The Hartree–Fock weight in FSiCl, from energy moments

FSiCl lies in the yz plane, with z pointing from Si to Cl and F on the +y side. It has F–Si = 1.63 Å, Si–Cl = 2.11 Å and ∠FSiCl = 101°. Ĥ is the Coulomb Hamiltonian of 14 electrons (26 more are frozen) in 10 orbitals: 12a′² 13a′² 3a″² 14a′² 4a″² 15a′² 16a′² of Hartree–Fock (RHF) in cc-pVDZ, and the 3 virtual combinations closest to the STO-3G space. Its rounded integrals define a finite-basis problem, not the continuum one. Energies are in mEh, with totals counted from E(RHF) = −847.951 Eh. The Fock levels are 12a′ −762 (71% on F), 13a′ −677 (90% on F), 3a″ −666 (94% on F), 14a′ −591 (55% on Cl), 4a″ −481 (95% on Cl), 15a′ −478 (93% on Cl), 16a′ −392 (68% on Si), 5a″ 110 (91% on Si), 17a′ 284 (75% on Si) and 18a′ 371 (78% on Si). Percentages are uncertified weights of orbitals on atoms and, below, of vectors in excitations i → a of the RHF determinant (only the largest are listed).

ψ is the lowest of 2528 ¹A′ states (in Cs), with energy E₀. Bound w = |⟨Φ|ψ⟩|², for the RHF determinant Φ, from its Lanczos coefficients a_k (diagonal) and b_k, which encode its energy moments, and a sharp floor under the second level. Bounds are rounded outwards. Widths are taken from the printed bounds; other table entries, intermediate steps and diagnostics use unrounded values.

As exceptions, (V/D)², the share of the variance and the share of the slack come from the printed numbers.

The second ¹A′ level (84% 4a″ → 5a″), rounded down, is β = 284. A verified Cholesky factorization of Ĥ − β plus a rank-one term proves that only ψ lies below it (this step needs the whole matrix, and is not timed below). So w is Φ's whole weight below 284. These are the heaviest excitations in ψ, each with the norm V and mean energy D of its part of ĤΦ, and the first-order weight (V/D)² (all uncertified):
excitation | coupling V | energy D | (V/D)² | weight in ψ
16a′² → 5a″² | 51 | 501 | 0.010 | 0.0085
16a′² → 17a′² | 58 | 847 | 0.0047 | 0.0035
14a′ 16a′ → 5a″² | 39 | 779 | 0.0025 | 0.0032
12a′ 16a′ → 5a″² | 38 | 833 | 0.0021 | 0.0020
12a′ 3a″ → 5a″ 18a′ | 68 | 1599 | 0.0018 | 0.0017

Their V² make up 28% of the variance, b₁² = 221.10². With a₁ = 0, Cantelli's inequality gives w ≥ 284²/(284² + 221.10²) ≈ 0.622. Next, a₂ = 1478.63, so the Ritz values are 739.315 ∓ √(739.315² + 221.10²) = −32.35 and 1510.98. As E₀ is below the first, averaging (Ĥ − 1510.98)² in Φ gives w ≤ (221.10² + 1510.98²)/1543.33² ≈ 0.980 (Gauss). For the other side, the pivots of the Lanczos matrix minus β start from d₁ = −284, with d₂ = 1478.63 − 284 + 221.10²/284 = 1366.8. Closing the chain with a* = β + b₂²/d₂ = 284 + 775.28²/1366.8 = 723.8 makes β an eigenvalue, with the levels −62.9, 284 and 1981.3 (Gauss–Radau) and the lowest eigenvector (1, −0.2844, 0.2803). No spectrum with these moments has less weight below β (Chebyshev–Markov–Stieltjes), so w ≥ 1/(1 + 0.2844² + 0.2803²) ≈ 0.862.

Repeating this for 10 steps (26 ms to find a_k and b_k), the lowest levels also enclose E₀ (Lehmann, Ritz). The last column uses the uncertified w = 0.95912:
k | a_k | b_k | d_k | a* | E₀ ≥ | E₀ ≤ | w ≥ | w ≤ | width/(1 − w)
1 | 0 | 221 | −284 | 112 | −172.2 | 0 | 0.622 | 1 | 9.2
2 | 1479 | 775 | 1367 | 724 | −62.9 | −32.3 | 0.862 | 0.980 | 2.9
3 | 2886 | 1699 | 2163 | 1619 | −47.7 | −37.3 | 0.920 | 0.971 | 1.2
4 | 4294 | 2370 | 2675 | 2384 | −43.6 | −39.0 | 0.940 | 0.966 | 0.64
5 | 5690 | 2918 | 3306 | 2860 | −42.0 | −39.8 | 0.949 | 0.964 | 0.37
6 | 6535 | 3117 | 3676 | 2927 | −41.3 | −40.1 | 0.9538 | 0.9614 | 0.19
7 | 6650 | 2441 | 3723 | 1884 | −40.78 | −40.37 | 0.9571 | 0.9605 | 0.083
8 | 3394 | 1560 | 1510 | 1895 | −40.66 | −40.49 | 0.9581 | 0.9598 | 0.042
9 | 4750 | 2443 | 2855 | 2375 | −40.603 | −40.526 | 0.95864 | 0.95944 | 0.020
10 | 4774 | 2111 | 2399 | 2142 | −40.579 | −40.545 | 0.95889 | 0.95928 | 0.0095

At k = 3, 77% of the slack is in the lower bound, whose spectrum puts 0.062 at 284. The true second level has 0.00049, and the heaviest excited levels have 0.0033 at 434 (38% 16a′² → 5a″²), 0.0029 at 469 (46% 16a′² → 5a″²) and 0.0065 at 731 (54% 12a′ → 18a′), uncertified. Lowering β to 122 or 24 would leave w ≥ 0.815 or 0.439. Knowing E₀ = −40.56 would give Eckart's w ≥ 284/324.56 ≈ 0.875, and Gordon's w ≤ 1/(1 + (40.56/221.10)²) ≈ 0.968, and then [0.944, 0.963] at k = 2, [0.9539, 0.9605] at k = 3 and [0.9568, 0.9598] at k = 4.

Varying Si–Cl, with new orbitals each time:
Si–Cl | b₁ | a₂ | b₂ | β | w ≥ (Cantelli) | w at k = 2 | w later | heaviest excitation
1.80 Å | 216 | 1585 | 764 | 366 | 0.741 | [0.913, 0.983] | [0.9633, 0.9679] at k = 6 | 1.0% 16a′² → 5a″²
2.11 Å | 221 | 1479 | 775 | 284 | 0.622 | [0.862, 0.980] | [0.9571, 0.9605] at k = 7 | 0.85% 16a′² → 5a″²
2.50 Å | 225 | 1401 | 809 | 200 | 0.441 | [0.760, 0.977] | [0.9489, 0.9520] at k = 8 | 0.61% 16a′² → 17a′²
2.80 Å | 226 | 1382 | 834 | 156 | 0.322 | [0.670, 0.976] | [0.9432, 0.9481] at k = 8 | 0.83% 14a′² → 5a″²
3.40 Å | 229 | 1382 | 864 | 95 | 0.147 | [0.477, 0.975] | [0.9405, 0.9442] at k = 10 | 1.2% 14a′² → 5a″²

So w falls at each step up to 2.80 Å.